Ground-state energy of soft matter in 7 dimensions with the flat-topped repulsion exp(−(r/0.96)⁶)

Identical classical particles lie in 7 dimensions at mean density 1, with the pair energy v(r) = exp(−(r/0.96)⁶). They may coincide. Bound e₀, the infimum of the energy per particle e over all periodic configurations, with any cell and any number of particles in it.

Bounds are rounded outwards (lower ones down, upper ones up). Unless stated otherwise, gaps come from the printed bounds.

Poisson summation gives, for any smooth and rapidly falling radial h,
e = [ĥ(0) − h(0)]/2 + ½ Σ n (v − h)(r) + ½ Σ m ĥ(k),
where n is the mean number of partners at distance r, m ≥ 0 is the Bragg intensity at |k| > 0 (1 for each reciprocal vector of a lattice), and transforms use exp(−2πik·x). The first term is Cohn and Kumar's bound if h ≤ v and ĥ ≥ 0. Numerically v̂(0) = 3.843, and v̂ dips to −0.041 at k = 1.30, so h = v isn't allowed. The E₇* crystal has its first Bragg shell at 1.346, and putting that at the dip would take (1.346/1.30)⁷ = 1.3 particles per site.

The best trial crystal from a wider scan, and four of its rivals, with each pair on a site costing v(0) = 1. Both v and e use the unrounded r, and e covers all shells, with the tail bounded.
crystal | per site | first three r (n) on other sites | v(r) | e, at most
E₇ | 1 | 1.346 (126), 1.903 (756), 2.331 (2072) | 0.000504, <10⁻¹², <10⁻¹² | 0.0318
D₇⁺ | 1 | 1.323 (64), 1.414 (84), 1.936 (448) | 0.00106, 3.64×10⁻⁵, <10⁻¹² | 0.0356
E₇* | 1 | 1.287 (56), 1.486 (126), 1.966 (576) | 0.00302, 1.06×10⁻⁶, <10⁻¹² | 0.0846
E₇ | 2 | 1.486 (252), 2.102 (1512), 2.574 (4144) | 1.06×10⁻⁶, <10⁻¹², <10⁻¹² | 0.501
D₇⁺ | 2 | 1.461 (128), 1.561 (168), 2.138 (896) | 4.11×10⁻⁶, 9.1×10⁻⁹, <10⁻¹² | 0.501

A certificate of degree 3. With x = πr² and y = πk², the transform takes x, x², x³ times e⁻ˣ to 3.5 − y, 15.75 − 9y + y², 86.625 − 74.25y + 16.5y² − y³ times e⁻ʸ. So
h = (0.061 + 0.00397x + 0.00767x² − 0.0015x³) e⁻ˣ has
ĥ = (0.06576 + 0.038375y − 0.01708y² + 0.0015y³) e⁻ʸ.
Interval arithmetic proves h ≤ v and ĥ ≥ 0. It's nearly tight at r = 1.41 (v = 4.367×10⁻⁵, h = 3.786×10⁻⁵) and k = 1.41 (ĥ = 9.0×10⁻⁶). With ĥ(0) = 0.065760 it gives e₀ ≥ 0.002.

Higher degrees, verified in the same way, with the best of five widths. Gaps are relative to the upper bound. The shells (uncertified) are the first with a weight over 0.001 in the relaxed optimum, the cheapest n, m ≥ 0 that obey Poisson's formula to that degree. No configuration need have them.
degree | x/πr² | r (n) | k (m) | lower bound | gap | seconds (for that width)
3 | 1 | 1.414 (206) | 1.414 (206) | 0.0038 | 88% | 0.06
7 | 1 | 1.374 (154), 2.037 (1574) | 1.374 (154), 2.037 (1574) | 0.0142 | 55% | 0.08
15 | 1 | 1.366 (145), 1.975 (1066), 2.454 (3172) | 1.366 (145), 1.975 (1066) | 0.0178 | 44% | 0.1
27 | 1 | 1.366 (145), 1.971 (1032), 2.422 (2603) | 1.366 (145), 1.971 (1032) | 0.0180 | 43% | 0.2
41 | 1.5 | 1.366 (145), 1.971 (1031), 2.421 (2585) | 1.366 (145), 1.971 (1031) | 0.0180 | 43% | 0.3
So 0.0180 ≤ e₀ ≤ 0.0318.

The gap, from unrounded values, shell by shell in the best trial state:
shell | n or m | share of gap
r = 1.346 | 126 | 23.5%
r = 1.903 | 756 | 7.3%
r = 2.331 | 2072 | 1.5%
k = 1.287 | 56 | 27.8%
k = 1.486 | 126 | 34.8%
k = 1.966 | 576 | under 0.1%
Farther shells supply 5.1%.

The last h also proves e₀ ≥ 0.1283ρ − 0.1103 at every density ρ.